# What squares of pair operators can't prove: one O–H σ bond and one S–O σ bond of hydrogen thioperoxide

Hydrogen thioperoxide (H₂OS, SMILES OS). Bond lengths in Å: O–S 1.66; O–H3 0.96. We keep 4 electrons in 4 localized RHF/6-31G* orbitals, and freeze the other 22. Filled in the mean field: 1 = σ(O–H3), 2 = σ(O–S). Empty: 3 = σ*(O–S), 4 = σ*(O–H3).

H = Σ h_pq E_pq + ½ Σ (pq|rs) (E_pq E_rs − δ_qr E_ps), where E_pq = a†_p↑ a_q↑ + a†_p↓ a_q↓. It is defined by these rounded integrals, in units of 5 millihartree, with h_pq = h_qp and (pq|rs) = (qp|rs) = (rs|pq). Any others are zero.
h11 = −581, h22 = −539, h33 = −312, h44 = −324, h12 = −56, h13 = −9, h14 = −68, h23 = −83, h24 = −5, h34 = −5
(11|11) = 171, (11|22) = 109, (11|33) = 86, (11|44) = 142, (22|22) = 150, (22|33) = 113, (22|44) = 94, (33|33) = 101, (33|44) = 76, (44|44) = 135
(12|12) = 7, (13|13) = 4, (14|14) = 36, (23|23) = 29, (24|24) = 4, (34|34) = 3
(11|12) = 6, (11|14) = 19, (11|23) = 31, (11|24) = 4, (11|34) = −2, (22|12) = 9, (22|13) = 6, (22|14) = 26, (22|23) = 24, (22|24) = −1, (22|34) = −2, (33|12) = 4, (33|13) = 3, (33|14) = 19, (33|23) = 10, (33|24) = −1, (33|34) = −3, (44|12) = 2, (44|13) = −1, (44|14) = 4, (44|23) = 26, (44|24) = 3, (44|34) = −2
(12|13) = 4, (12|14) = 3, (12|23) = 3, (12|24) = 4, (12|34) = 3, (13|24) = 3, (13|34) = 3, (14|23) = 14, (14|24) = −2, (14|34) = −2, (23|34) = −1, (24|34) = 3

Proved bounds are rounded outwards, and gaps and percentages come from the printed numbers. Means, estimates and other approximate numbers below are rounded one at a time, so a list of them can miss its exact total in the last digit, and one that shows as zero may just be small.

A lower bound L on the lowest energy E of 4 electrons is proved by writing H − L as a sum of squares |A|² = A†A, plus terms that vanish for 4 electrons. Suppose that each A is a linear combination of annihilators and products of two annihilators, or is the adjoint of one. These are the D and Q conditions on the two-electron density matrix. How high can L be? It can't exceed the mean of H under any linear rule for taking means that gives 1 the mean 1, those vanishing terms the mean 0, and each such square a nonnegative mean, even if no state has those means. The aim is to build such a rule by hand, with as low an energy as possible, and then to find a square of another type that rules it out.

## How pairs couple

The mean-field determinant Φ = |2200⟩ has the energy −2·581 − 2·539 + 171 + 150 + 4·109 − 2·7 = −1497. Let P_pp = a_p↓ a_p↑ and P_pq = a_q↓ a_p↑ + a_p↓ a_q↑ remove singlet pairs, and let R_pq = (√2 a_q↑ a_p↑, a_q↓ a_p↑ + a_q↑ a_p↓, √2 a_q↓ a_p↓) remove a triplet pair. Write P12 for P_pq with p = 1 and q = 2, and so on. Each of these operators with p ≠ q is √2 times a normalized one.

H moves a normalized pair from the filled orbitals i, j to the empty orbitals a, b with the amplitude (ia|jb) + (ib|ja) for a singlet and (ia|jb) − (ib|ja) for a triplet, except that each doubly occupied orbital brings a factor 1/√2. Where that factor occurs once, we use 0.7, which keeps the numbers rational and just shrinks that excitation by 1%.

| singlet from | to 33 | to 34 | to 44 |
| --- | --- | --- | --- |
| 11 | 4 | 0 | 36 |
| 12 | 0 | 17 | −2.8 |
| 22 | 29 | 0 | 4 |

| triplet from | to 34 |
| --- | --- |
| 12 | −11 |

## A density matrix that no state has

In a real state, each excitation with the amplitude t has to be paid for with a probability t² of being excited. But pair operators can't tell whether several excitations share the same probability. Choose some filled orbitals and as many empty ones, and let Ω be Φ with all the electrons of the first moved into the second. Match the pairs in the first set one-to-one with those in the second, singlets with singlets and triplets with triplets, and let χ be the sum of those pair excitations of Φ, each with the sign that lowers the energy. Then take means with
ρ = (|Φ⟩⟨Φ| + t |χ⟩⟨Φ| + t |Φ⟩⟨χ| + t² |Ω⟩⟨Ω|)/(1 + t²).
With two or more orbitals in each set, this isn't a positive operator. But if A removes two electrons, with the vectors of coefficients x on the chosen filled pairs and y on the chosen empty ones, then |AΦ| ≥ |x|, |AΩ| ≥ |y| and |⟨Aχ|AΦ⟩| ≤ |x||y|. So the mean of |A|² is at least (|x| − t|y|)²/(1 + t²) ≥ 0. The same holds if A adds two, with x and y exchanged, and operators that add or remove one electron don't see χ at all. With v = −⟨χ|H|Φ⟩, which is the sum of the sizes of the matched amplitudes with each triplet counted three times, and Δ for the energy of Ω above Φ, the mean of H lies (2tv − t²Δ)/(1 + t²) below that in Φ. The best t makes this √(Δ²/4 + v²) − Δ/2. Of the choices that empty just one orbital, the table has only the main ones.

| emptied | filled | v for the best matching | Δ | lowering |
| --- | --- | --- | --- | --- |
| 1 | 4 | 36 | 424 | 3.03 |
| 2 | 3 | 29 | 319 | 2.61 |
| 12 | 34 | 36 + 17 + 29 + 3·11 = 115 | 759 | 17.04 |

The best choice has Ω = |0022⟩ and
χ = (−P44†P11 − 0.5 P34†P12 − P33†P22 + 0.5 R34†·R12) Φ.
The best t is the unrounded lowering divided by v, so take t = 0.15. The mean of H is then −1497 − 17.4225/1.0225 ≤ −1514.03, and no proof from these squares can give a higher L.

For comparison, diagonalizing gives E ≈ −1504.07, and solving the semidefinite program shows that the best such proof gives L ≈ −1514.71 (both computed, not proved). So the true correlation energy is about 7.07, these squares allow 17.71, and ρ accounts for 94% of the difference.

## Looking for a square that it makes negative

The flaw in ρ is that one rare event, Ω, supports many excitations at once. An operator that undoes one electron's excitation can see that, because it meets every pair excitation that this electron is part of. So try squares of A + Σ c B, where A is E_ia, or the spin vector S_ia = ½ a_i† σ a_a with σ the Pauli matrices, and each B is an excitation E_bj or S_bj. Here i and j are among the orbitals that Ω empties, and a and b among those that it fills. Leaving out the factor 1/(1 + t²), the mean of |E_ia|² is 2t², from Ω, that of |E_bj|² is 2, from Φ, and that of E_ia†E_bj is t m, where m = ⟨χ|E_ai E_bj|Φ⟩. Different B have no cross terms. The best coefficients are therefore c = −t m/2, and leave (2 − Σ m²/2) t². For spin vectors, with m = ⟨χ|S_ai·S_bj|Φ⟩, each 2 becomes 1.5.

| A | m | lowest mean, divided by t² |
| --- | --- | --- |
| E14 | −2 with E41, −4 with E32 | −8.00 |
| E23 | −4 with E41, −2 with E32 | −8.00 |

The lowest mean is exactly zero for the other choices of A, which are E13, E24, S13, S14, S23 and S24.

So ρ fails the G condition. Take the square |E14 + 0.15 E41 + 0.3 E32|². Its values in Φ, between Φ and χ, and in Ω are 0.225, −1.5 and 2, so its mean is
(0.225 − 3 t + 2 t²)/(1 + t²) ≈ −0.18.
A square can't have a negative mean in any state, so no state, pure or mixed, has the one- and two-electron density matrices of ρ.

## What such squares add to the proof

A square can raise L only if it is negative under every rule that reaches L, and it stays useful in a tight proof only if it is nearly zero in the true ground state. These can pull apart, so beside each of the most negative ones, up to five in all, try the same operators with the coefficients that make it smallest in the ground state. The last column is the rise in the best L when that one square is allowed too (computed, not proved).

| operator to square | mean with ρ | mean in the ground state | rise in L |
| --- | --- | --- | --- |
| E14 + 0.15 E41 + 0.3 E32 | −0.176 | 0.135 | 1.61 |
| E14 + 0.08 E41 + 0.05 E32 | −0.044 | 0.001 | 3.97 |
| E23 + 0.3 E41 + 0.15 E32 | −0.176 | 0.134 | 1.61 |
| E23 + 0.05 E41 + 0.09 E32 | −0.047 | 0.000 | 3.04 |

## Result

It is proved that squares of pair operators alone can't give a bound above −1514.03 for this Hamiltonian, which is about 50 millihartree below the computed E. With all the squares in the last table they would give about −1507.79, and with every square of a one-electron operator (the full G condition) about −1504.21.

# The same method for 6 electrons in 5 orbitals of the molecule N#CN(O)CO

The molecule C₂H₄N₂O₂ (SMILES N#CN(O)CO, with its heavy atoms numbered from the left). Bond lengths in Å: C5–O6 1.39; O6–H10 0.97. We keep 6 electrons in 5 localized RHF/6-31G orbitals, and freeze the other 40. Filled in the mean field: 1 = σ(C5–O6), 2 = σ(O6–H10), 3 = sp(O6). Empty: 4 = σ*(O6–H10), 5 = σ*(C5–O6). Only the repulsion integrals that round to at least 20 millihartree in size are kept, and the mean field of the others is included in h.

H = Σ h_pq E_pq + ½ Σ (pq|rs) (E_pq E_rs − δ_qr E_ps), where E_pq = a†_p↑ a_q↑ + a†_p↓ a_q↓. It is defined by these rounded integrals, in units of 10 millihartree, with h_pq = h_qp and (pq|rs) = (qp|rs) = (rs|pq). Any others are zero.
h11 = −401, h22 = −405, h33 = −393, h44 = −266, h55 = −264, h12 = −29, h13 = −25, h14 = 3, h15 = 68, h23 = −27, h24 = −66, h25 = 2, h34 = 2, h45 = −4
(11|11) = 81, (11|22) = 56, (11|33) = 58, (11|44) = 48, (11|55) = 69, (22|22) = 84, (22|33) = 59, (22|44) = 71, (22|55) = 49, (33|33) = 89, (33|44) = 53, (33|55) = 53, (44|44) = 68, (44|55) = 43, (55|55) = 66
(12|12) = 3, (13|13) = 4, (14|14) = 2, (15|15) = 18, (23|23) = 3, (24|24) = 18, (25|25) = 2, (34|34) = 4, (35|35) = 4, (45|45) = 2
(11|12) = 4, (11|13) = 4, (11|15) = −9, (11|23) = −2, (11|24) = 14, (11|25) = −3, (11|34) = −3, (11|35) = −5, (11|45) = 2, (22|12) = 3, (22|13) = −2, (22|14) = 2, (22|15) = −15, (22|23) = 3, (22|24) = 9, (22|34) = 5, (22|35) = 3, (33|12) = −2, (33|13) = 3, (33|14) = −5, (33|15) = −17, (33|23) = 3, (33|24) = 17, (33|25) = 3, (33|34) = −2, (33|35) = 2, (33|45) = 6, (44|14) = 2, (44|15) = −12, (44|23) = 2, (44|24) = 2, (44|34) = 4, (44|35) = 2, (55|12) = 2, (55|13) = 2, (55|15) = −3, (55|24) = 12, (55|25) = −3, (55|34) = −2, (55|35) = −4, (55|45) = 2
(12|14) = 2, (12|24) = 2, (12|25) = −2, (12|45) = −2, (13|15) = −2, (13|23) = −2, (13|34) = −3, (13|35) = −3, (14|24) = −2, (14|25) = −2, (14|45) = −2, (15|24) = −7, (23|24) = 2, (23|34) = 3, (23|35) = 2, (25|45) = 2, (34|35) = 2

A lower bound L on the lowest energy E of 6 electrons is proved by writing H − L as a sum of squares |A|² = A†A, plus terms that vanish for 6 electrons. Suppose that each A is a linear combination of annihilators and products of two annihilators, or is the adjoint of one.

## How pairs couple

The mean-field determinant Φ = |22200⟩ has the energy −2·401 − 2·405 − 2·393 + 81 + 84 + 89 + 4·56 + 4·58 + 4·59 − 2·3 − 2·4 − 2·3 = −1472.

| singlet from | to 44 | to 45 | to 55 |
| --- | --- | --- | --- |
| 11 | 2 | 0 | 18 |
| 12 | −2.8 | −9 | 0 |
| 13 | 0 | 0 | 0 |
| 22 | 18 | 0 | 2 |
| 23 | 0 | 0 | 0 |
| 33 | 4 | 2.8 | 4 |

| triplet from | to 45 |
| --- | --- |
| 12 | 5 |
| 13 | 0 |
| 23 | 0 |

## A density matrix that no state has

Of the choices that empty just one orbital, the table has only the main ones.

| emptied | filled | v for the best matching | Δ | lowering |
| --- | --- | --- | --- | --- |
| 1 | 5 | 18 | 213 | 1.51 |
| 2 | 4 | 18 | 206 | 1.56 |
| 12 | 45 | 18 + 9 + 18 + 3·5 = 60 | 425 | 8.31 |
| 13 | 45 | 18 + 4 = 22 | 428 | 1.13 |
| 23 | 45 | 18 + 4 = 22 | 421 | 1.15 |

The best choice has Ω = |00222⟩ and
χ = (−P55†P11 + 0.5 P45†P12 − P44†P22 − 0.5 R45†·R12) Φ.
The best t is the unrounded lowering divided by v, so take t = 0.14. The mean of H is then −1472 − 8.47/1.0196 ≤ −1480.30, and no proof from these squares can give a higher L.

For comparison, diagonalizing gives E ≈ −1476.25, and solving the semidefinite program shows that the best such proof gives L ≈ −1481.81 (both computed, not proved). So the true correlation energy is about 4.25, these squares allow 9.81, and ρ accounts for 73% of the difference.

## Looking for a square that it makes negative

| A | m | lowest mean, divided by t² |
| --- | --- | --- |
| E15 | −2 with E51, 4 with E42 | −8.00 |
| E24 | 4 with E51, −2 with E42 | −8.00 |

The lowest mean is exactly zero for the other choices of A, which are E14, E25, S14, S15, S24 and S25.

So ρ fails the G condition. Take the square |E15 + 0.14 E51 − 0.28 E42|². Its values in Φ, between Φ and χ, and in Ω are 0.196, −1.4 and 2, so its mean is
(0.196 − 2.8 t + 2 t²)/(1 + t²) ≈ −0.15.
A square can't have a negative mean in any state, so no state, pure or mixed, has the one- and two-electron density matrices of ρ.

## What such squares add to the proof

The last column is the rise in the best L when that one square is allowed too (computed, not proved).

| operator to square | mean with ρ | mean in the ground state | rise in L |
| --- | --- | --- | --- |
| E15 + 0.14 E51 − 0.28 E42 | −0.154 | 0.120 | 0.57 |
| E15 + 0.08 E51 − 0.04 E42 | −0.034 | 0.001 | 1.47 |
| E24 − 0.28 E51 + 0.14 E42 | −0.154 | 0.120 | 0.57 |
| E24 − 0.04 E51 + 0.09 E42 | −0.036 | 0.001 | 1.46 |

## Result

It is proved that squares of pair operators alone can't give a bound above −1480.30 for this Hamiltonian, which is about 41 millihartree below the computed E. With all the squares in the last table they would give about −1478.92, and with every square of a one-electron operator (the full G condition) about −1476.39.